One electron on the bare nuclei of C₅H₃FO₂ (SMILES O=C(F)c1ccoc1)

The 11 nuclei of C₅H₃FO₂ are fixed by this idealized Z-matrix, in bohr and degrees:
O1
C2 O1 2.3
F3 C2 2.55 O1 117.5
C4 C2 2.7 O1 125 F3 180
C5 C4 2.7 C2 129 O1 0
C6 C5 2.6 C4 106.5 C2 180
O7 C6 2.55 C5 110.5 C4 0
C8 O7 2.55 C6 107 C5 0
H9 C5 2.05 C4 127 C2 0
H10 C6 2.05 C5 134 C4 180
H11 C8 2.05 C4 134 C2 0
One nonrelativistic electron in ℝ³ has H = −½Δ − Σ Zᵢ/rᵢ in atomic units. We enclose the deepest levels of this ion, C₅H₃FO₂⁵⁷⁺.

Bounds are rounded outwards (lower ones down, upper ones up). Percentages come from the printed numbers.

Near a nucleus Z, the other 10 attract by Φ + U₁ + U₂ + …, where the multipole Uₗ has the angular mean square (Mₗrˡ)²/(2l+1), so M₁ is the field. Its 1s level should be near e = −Z²/2 − Φ. Distances are shown rounded, but all sums use them unrounded.
O1: Φ = 6/2.3 + 9/4.15 + 6/4.44 + 6/5.72 + 6/8.16 + 8/8.69 + 6/6.85 + 1/5.67 + 1/10.0 + 1/7.96 ≈ 10.112, so e ≈ −42.112. The fields, 1.1 from C2, 0.52 from F3, 0.30 from C4, 0.18 from C5 and 6 more, combine to M₁ = 2.24; M₂ = 0.633 and M₃ = 0.227.
C2: Φ = 8/2.3 + 9/2.55 + 6/2.7 + 6/4.87 + 6/6.89 + 8/6.87 + 6/4.74 + 1/5.65 + 1/8.89 + 1/5.68 ≈ 14.228, so e ≈ −32.228. The fields, 1.5 from O1, 1.4 from F3, 0.82 from C4, 0.27 from C8 and 6 more, combine to M₁ = 0.130; M₂ = 0.856 and M₃ = 0.494.
F3: Φ = 8/4.15 + 6/2.55 + 6/4.49 + 6/7.08 + 6/8.66 + 8/7.93 + 6/5.43 + 1/8.13 + 1/10.7 + 1/5.41 ≈ 9.673, so e ≈ −50.173. The fields, 0.92 from C2, 0.46 from O1, 0.30 from C4, 0.20 from C8 and 6 more, combine to M₁ = 1.98; M₂ = 0.489 and M₃ = 0.155.
C4: Φ = 8/4.44 + 2×6/2.7 + 9/4.49 + 6/4.25 + 8/4.26 + 6/2.61 + 1/4.26 + 1/6.28 + 1/4.30 ≈ 14.462, so e ≈ −32.462. The fields, 0.88 from C8, 0.82 from C2, 0.82 from C5, 0.45 from F3 and 6 more, combine to M₁ = 0.307; M₂ = 0.750 and M₃ = 0.253.
C5: Φ = 8/5.72 + 6/4.87 + 9/7.08 + 6/2.7 + 6/2.6 + 8/4.23 + 6/4.21 + 1/2.05 + 1/4.29 + 1/6.24 ≈ 12.629, so e ≈ −30.629. The fields, 0.89 from C6, 0.82 from C4, 0.45 from O7, 0.34 from C8 and 6 more, combine to M₁ = 1.72; M₂ = 0.544 and M₃ = 0.227.
C6: Φ = 8/8.16 + 6/6.89 + 9/8.66 + 6/4.25 + 6/2.6 + 8/2.55 + 6/4.10 + 1/4.16 + 1/2.05 + 1/5.98 ≈ 12.108, so e ≈ −30.108. The fields, 1.2 from O7, 0.89 from C5, 0.36 from C8, 0.33 from C4 and 6 more, combine to M₁ = 2.00; M₂ = 0.589 and M₃ = 0.291.
O7: Φ = 8/8.69 + 6/6.87 + 9/7.93 + 6/4.26 + 6/4.23 + 2×6/2.55 + 1/6.20 + 1/3.90 + 1/3.88 ≈ 11.135, so e ≈ −43.135. The fields, 0.92 from C6, 0.92 from C8, 0.34 from C5, 0.33 from C4 and 6 more, combine to M₁ = 2.10; M₂ = 0.491 and M₃ = 0.236.
C8: Φ = 8/6.85 + 6/4.74 + 9/5.43 + 6/2.61 + 6/4.21 + 6/4.10 + 8/2.55 + 1/6.20 + 1/5.99 + 1/2.05 ≈ 13.230, so e ≈ −31.230. The fields, 1.2 from O7, 0.88 from C4, 0.36 from C6, 0.34 from C5 and 6 more, combine to M₁ = 1.67; M₂ = 0.649 and M₃ = 0.287.

Cutting space into disjoint balls and their exterior, with Neumann conditions, lowers every level. For a nucleus alone in a ball of radius d, the slopes of hydrogen's regular s and p solutions at Zd give floors, in units of Z²: F (d = 1.1) has its first two levels above −0.501×81 and −0.142×81; O (d = 0.7) has its first two levels above −0.503×64 and −0.181×64; C (d = 0.8) has its first two levels above −0.509×36 and −0.193×36; H (d = 0.6) has no level under −2.557. In C2's ball the others attract by at most Σ Z/(distance − 0.8) ≈ 8/1.5 + 9/1.75 + 6/1.9 + 6/4.07 + 6/6.09 + 8/6.07 + 6/3.94 + 1/4.85 + 1/8.09 + 1/4.88, which rounds up to 19.5. The exterior's potential is harmonic, so it is lowest on some ball's surface. For each ball, here are that attraction, the floors under its first two levels, and the floor under the potential on its surface.
ball | others | first | second | surface
O1 | 12.4 | −44.6 | −24.0 | −23.9
C2 | 19.5 | −37.9 | −26.5 | −27.0
F3 | 13.4 | −54.0 | −25.0 | −21.6
C4 | 19.1 | −37.5 | −26.1 | −26.6
C5 | 16.4 | −34.8 | −23.4 | −23.9
C6 | 16.0 | −34.4 | −23.0 | −23.5
O7 | 13.9 | −46.1 | −25.5 | −25.4
C8 | 17.5 | −35.9 | −24.5 | −25.0
H11 (the worst H) | 14.8 | −17.4 | – | −16.5
So at most 8 levels lie under ρ = −27, set by C2's surface, and the ground energy is at least −54, against −1682 for the united atom.

With that count, Temple's lower bound lies about σ²/(−27 − e) under the energy of a trial function with variance σ². A plain 1s has σ² ≈ M₁²/Z² + 9M₂²/2Z⁴ + 45M₃²/Z⁶. The factor 1 + Σ Uₗ(1/(lZ²) + r/((l+1)Z)), over l ≤ L, cancels those multipoles and gains about 9M₁²/4Z⁴ + 15M₂²/2Z⁶ + 525M₃²/8Z⁸.
O1: σ² ≈ 2.24²/64 + 0.633²/910 + 0.227²/5825 ≈ 0.079, and with every remainder bounded it is at most 0.080, costing 0.080/15.1 = 0.0053. Polarizing gains 0.0028 + 1.1×10⁻⁵ + 2.0×10⁻⁷, and leaves σ² ≤ 0.00072, 7.5×10⁻⁵, 6.1×10⁻⁵ for L = 1, 2, 3.
C2: σ² ≈ 0.130²/36 + 0.856²/288 + 0.494²/1037 ≈ 0.0032, and with every remainder bounded it is at most 0.0035, costing 0.0035/5.23 = 0.00067. Polarizing gains 2.9×10⁻⁵ + 0.00012 + 9.5×10⁻⁶, and leaves σ² ≤ 0.0030, 0.00031, 3.1×10⁻⁵ for L = 1, 2, 3.
F3: σ² ≈ 1.98²/81 + 0.489²/1458 + 0.155²/11810 ≈ 0.049, and with every remainder bounded it is at most 0.049, costing 0.049/23.2 = 0.0021. Polarizing gains 0.0013 + 3.4×10⁻⁶ + 3.7×10⁻⁸, and leaves σ² ≤ 0.00024, 1.7×10⁻⁵, 1.4×10⁻⁵ for L = 1, 2, 3.
C4: σ² ≈ 0.307²/36 + 0.750²/288 + 0.253²/1037 ≈ 0.0046, and with every remainder bounded it is at most 0.0048, costing 0.0048/5.46 = 0.00088. Polarizing gains 0.00016 + 9.0×10⁻⁵ + 2.5×10⁻⁶, and leaves σ² ≤ 0.0021, 7.8×10⁻⁵, 9.0×10⁻⁶ for L = 1, 2, 3.
C5: σ² ≈ 1.72²/36 + 0.544²/288 + 0.227²/1037 ≈ 0.083, and with every remainder bounded it is at most 0.084, costing 0.084/3.63 = 0.023. Polarizing gains 0.0051 + 4.8×10⁻⁵ + 2.0×10⁻⁶, and leaves σ² ≤ 0.0017, 0.00030, 0.00023 for L = 1, 2, 3.
C6: σ² ≈ 2.00²/36 + 0.589²/288 + 0.291²/1037 ≈ 0.11, and with every remainder bounded it is at most 0.12, costing 0.12/3.11 = 0.039. Polarizing gains 0.0069 + 5.6×10⁻⁵ + 3.3×10⁻⁶, and leaves σ² ≤ 0.0022, 0.00053, 0.00042 for L = 1, 2, 3.
O7: σ² ≈ 2.10²/64 + 0.491²/910 + 0.236²/5825 ≈ 0.069, and with every remainder bounded it is at most 0.069, costing 0.069/16.1 = 0.0043. Polarizing gains 0.0024 + 6.9×10⁻⁶ + 2.2×10⁻⁷, and leaves σ² ≤ 0.00038, 5.6×10⁻⁵, 4.4×10⁻⁵ for L = 1, 2, 3.
C8: σ² ≈ 1.67²/36 + 0.649²/288 + 0.287²/1037 ≈ 0.079, and with every remainder bounded it is at most 0.080, costing 0.080/4.23 = 0.019. Polarizing gains 0.0048 + 6.8×10⁻⁵ + 3.2×10⁻⁶, and leaves σ² ≤ 0.0021, 0.00033, 0.00023 for L = 1, 2, 3.

Lehmann's method treats the 8 functions together: if (H−λ)(H−ρ) is negative on the span of m of them, m levels lie between λ and ρ. Terms between sites are bounded by Cauchy–Schwarz. This and Ritz's upper bounds take 1.2 s of interval arithmetic. The table has each level's enclosure without polarization, its widths before rounding as L grows, and the best enclosure.
level | near | L=0 | widths at L=1, 2, 3 | best | width/Φ
1 | F3 | [−50.1755, −50.1733] | 1×10⁻⁵, 6×10⁻⁷, 5×10⁻⁷ | [−50.1747151, −50.1747145] | 6×10⁻⁶%
2 | O7 | [−43.1390, −43.1346] | 2×10⁻⁵, 3×10⁻⁶, 2×10⁻⁶ | [−43.137087, −43.137084] | 3×10⁻⁵%
3 | O1 | [−42.1173, −42.1119] | 5×10⁻⁵, 4×10⁻⁶, 4×10⁻⁶ | [−42.114784, −42.114779] | 5×10⁻⁵%
4 | C4 | [−32.46326, −32.46238] | 0.0004, 2×10⁻⁵, 3×10⁻⁶ | [−32.462649, −32.462645] | 3×10⁻⁵%
5 | C2 | [−32.22825, −32.22758] | 0.0006, 6×10⁻⁵, 9×10⁻⁶ | [−32.227754, −32.227744] | 7×10⁻⁵%
6 | C8 | [−31.249, −31.229] | 0.0005, 7×10⁻⁵, 5×10⁻⁵ | [−31.23495, −31.23489] | 0.0005%
7 | C5 | [−30.652, −30.628] | 0.0004, 8×10⁻⁵, 6×10⁻⁵ | [−30.63397, −30.63390] | 0.0006%
8 | C6 | [−30.144, −30.107] | 0.0007, 0.0002, 0.0001 | [−30.1147, −30.1145] | 0.002%

The O levels spread over at least 1.02, from O7 up to O1. The C levels spread over at least 2.34, from C4 up to C6. To more digits C6's e is in [−30.1075020, −30.1075019], so level 8 lies between 0.00699 and 0.00720 below it. The balls' −54 was 7.6% too low.